The fifth light-hole miniband of a GaAs/AlGaAs superlattice with ten layers in 51.7 nm

At zero in-plane momentum, a light hole's envelope u(z) has H = −(d/dz) p (d/dz) + V, with p = (38.1/m) meV nm² for a relative mass m. These model layers repeat without end:

layer | material | d (nm) | V (meV) | m
1 | Al0.2Ga0.8As | 4 | 100 | 0.11
2 | GaAs | 8 | 0 | 0.09
3 | Al0.2Ga0.8As | 2 | 100 | 0.11
4 | GaAs | 8 | 0 | 0.09
5 | Al0.3Ga0.7As | 3.5 | 150 | 0.12
6 | GaAs | 6 | 0 | 0.09
7 | Al0.2Ga0.8As | 3 | 100 | 0.11
8 | GaAs | 8 | 0 | 0.09
9 | Al0.3Ga0.7As | 1.2 | 150 | 0.12
10 | GaAs | 8 | 0 | 0.09

Enclose miniband 5 for all Bloch vectors, in meV.

All bounds are rounded outwards (lower ones down, upper ones up). Widths, gaps and percentages come from the printed bounds.

A free (Neumann) cut lets u jump, so it can only lower the levels. A hard (Dirichlet) one forces u = 0, and can only raise them. Neither leaves any dependence on the Bloch vector. Cutting all ten interfaces leaves boxes with levels V + p(jπ/d)², from j = 0 if free and j = 1 if hard. Here p ≈ 346.36, 423.3, 346.36, 423.3, 317.5, 423.3, 346.36, 423.3, 317.5, 423.3 and pπ²/d² ≈ 213.7, 65.28, 854.6, 65.28, 255.8, 116.1, 379.8, 65.28, 2176, 65.28. Rounded outwards, the free levels start 0, 0, 0, 0, 0, 65 and the hard ones 66, 66, 66, 66, 117, 262.

Cutting through the middles of layers 1, 3, 5, 7 and 9 leaves five wells.

between layers | lowest free levels ≥ | lowest hard levels ≤
1 and 3 | 18.41, 79.19 | 35.13, 140.88
3 and 5 | 20.00, 87.88 | 36.36, 146.31
5 and 7 | 30.49, 120.68 | 50.32, 203.08
7 and 9 | 17.28, 81.10 | 39.67, 159.55
9 and 1 | 18.37, 82.27 | 37.55, 150.41

Sorted, these put miniband 5 in [30.49, 50.32] and miniband 6 above 79.19, which proves a gap between them.

Each level is certified by a count. A layer's solution with end values u and w gives ⟨H − E⟩ = a(u² + w²) − 2buw, where q = √(|E − V|/p), a = pq cot qd and b = pq/sin qd (hyperbolic if E < V). Adding these forms gives an exact Schur complement, a cyclic matrix in which neighbouring interfaces couple by −b (the last by +b if u is antiperiodic). So the levels below E number Σ ⌊qd/π⌋, over layers with E > V, plus that matrix's negative pivots (Wittrick–Williams).

By Floquet theory the bottom of miniband 5 is the fifth periodic level. At E = 41.91, with p and q unrounded in the later columns:

layer | E − V | q | qd | a | b
1 | −58.09 | 0.4095 | 1.638 | 152.982 | 57.299
2 | 41.91 | 0.3146 | 2.517 | −184.831 | 227.826
3 | −58.09 | 0.4095 | 0.819 | 210.280 | 155.234
4 | 41.91 | 0.3146 | 2.517 | −184.831 | 227.826
5 | −108.09 | 0.5835 | 2.042 | 191.597 | 48.896
6 | 41.91 | 0.3146 | 1.888 | −43.706 | 140.186
7 | −58.09 | 0.4095 | 1.229 | 168.429 | 90.819
8 | 41.91 | 0.3146 | 2.517 | −184.831 | 227.826
9 | −108.09 | 0.5835 | 0.700 | 306.469 | 244.141
10 | 41.91 | 0.3146 | 2.517 | −184.831 | 227.826

From the interface before layer 1, the diagonal is −31.849, −31.849, 25.449, 25.449, 6.766, 147.891, 124.723, −16.402, 121.638, 121.638 and the corner entry −227.826. These rounded entries have pivots −31.8, 71.2, −703, 59.7, −862, 151, −5.7, 1427, 85.3, 13.4, of the same signs as the exact ones, so the count is 0 + 4 = 4 and the bottom is above 41.91.

The top of miniband 5 is the fifth antiperiodic level. At E = 42.48:

layer | E − V | q | qd | a | b
1 | −57.52 | 0.4075 | 1.630 | 152.416 | 57.515
2 | 42.48 | 0.3168 | 2.534 | −192.940 | 234.966
3 | −57.52 | 0.4075 | 0.815 | 209.931 | 155.397
4 | 42.48 | 0.3168 | 2.534 | −192.940 | 234.966
5 | −107.52 | 0.5819 | 2.037 | 191.161 | 49.039
6 | 42.48 | 0.3168 | 1.901 | −45.911 | 141.743
7 | −57.52 | 0.4075 | 1.223 | 167.953 | 91.024
8 | 42.48 | 0.3168 | 2.534 | −192.940 | 234.966
9 | −107.52 | 0.5819 | 0.698 | 306.255 | 244.243
10 | 42.48 | 0.3168 | 2.534 | −192.940 | 234.966

From the interface before layer 1, the diagonal is −40.524, −40.524, 16.991, 16.991, −1.779, 145.250, 122.042, −24.987, 113.315, 113.315 and the corner entry 234.966. These rounded entries have pivots −40.5, 41.1, −1326, 35.2, −1570, 147, −14.8, 533, 9.8, −44.5, of the same signs as the exact ones, so the count is 0 + 5 = 5 and the top is below 42.48.

Bisecting on the same count gives the levels for each choice of cut:

cut at | bottom ≥ | top ≤ | excess over the last row's width | time
every interface | 0 | 117 | 2.1×10⁴% | –
every barrier | 30.49 | 50.32 | 3410% | 0.9 s
middle of layer 1 only | 41.750 | 42.635 | 57% | 0.1 s on average
middle of layer 2 only | 35.7 | 84.9 | 8608% | –
middle of layer 3 only | 41.839 | 42.590 | 33% | –
middle of layer 4 only | 35.5 | 81.2 | 7988% | –
middle of layer 5 only | 39.76 | 44.34 | 711% | –
middle of layer 6 only | 41.7 | 84.6 | 7493% | –
middle of layer 7 only | 35.0 | 46.7 | 1971% | –
middle of layer 8 only | 38.6 | 83.7 | 7882% | –
middle of layer 9 only | 40.04 | 43.72 | 551% | –
middle of layer 10 only | 34.9 | 83.8 | 8555% | –
no cut | 41.914 | 42.479 | – | 0.1 s

The free cut in layer 7 loses about 6.9 at the bottom. Adding γu² just after it and subtracting γu² just before it changes nothing in the uncut crystal, but makes the bound 39.787 at γ = −160, 41.914 at γ = −330 and 39.191 at γ = −660 meV nm. These γ are chosen from the uncut crystal's edge state, as about half, once and twice its p(du/dz)/u ≈ −328 there.

With no cut, the bottom is also at most 41.915 and the top at least 42.478, so the width lies in [0.563, 0.565]. Miniband 4 ends in [34.678, 34.679], so the gap below lies in [7.235, 7.237]. Miniband 6 starts in [85.006, 85.007], so the gap above lies in [42.527, 42.529].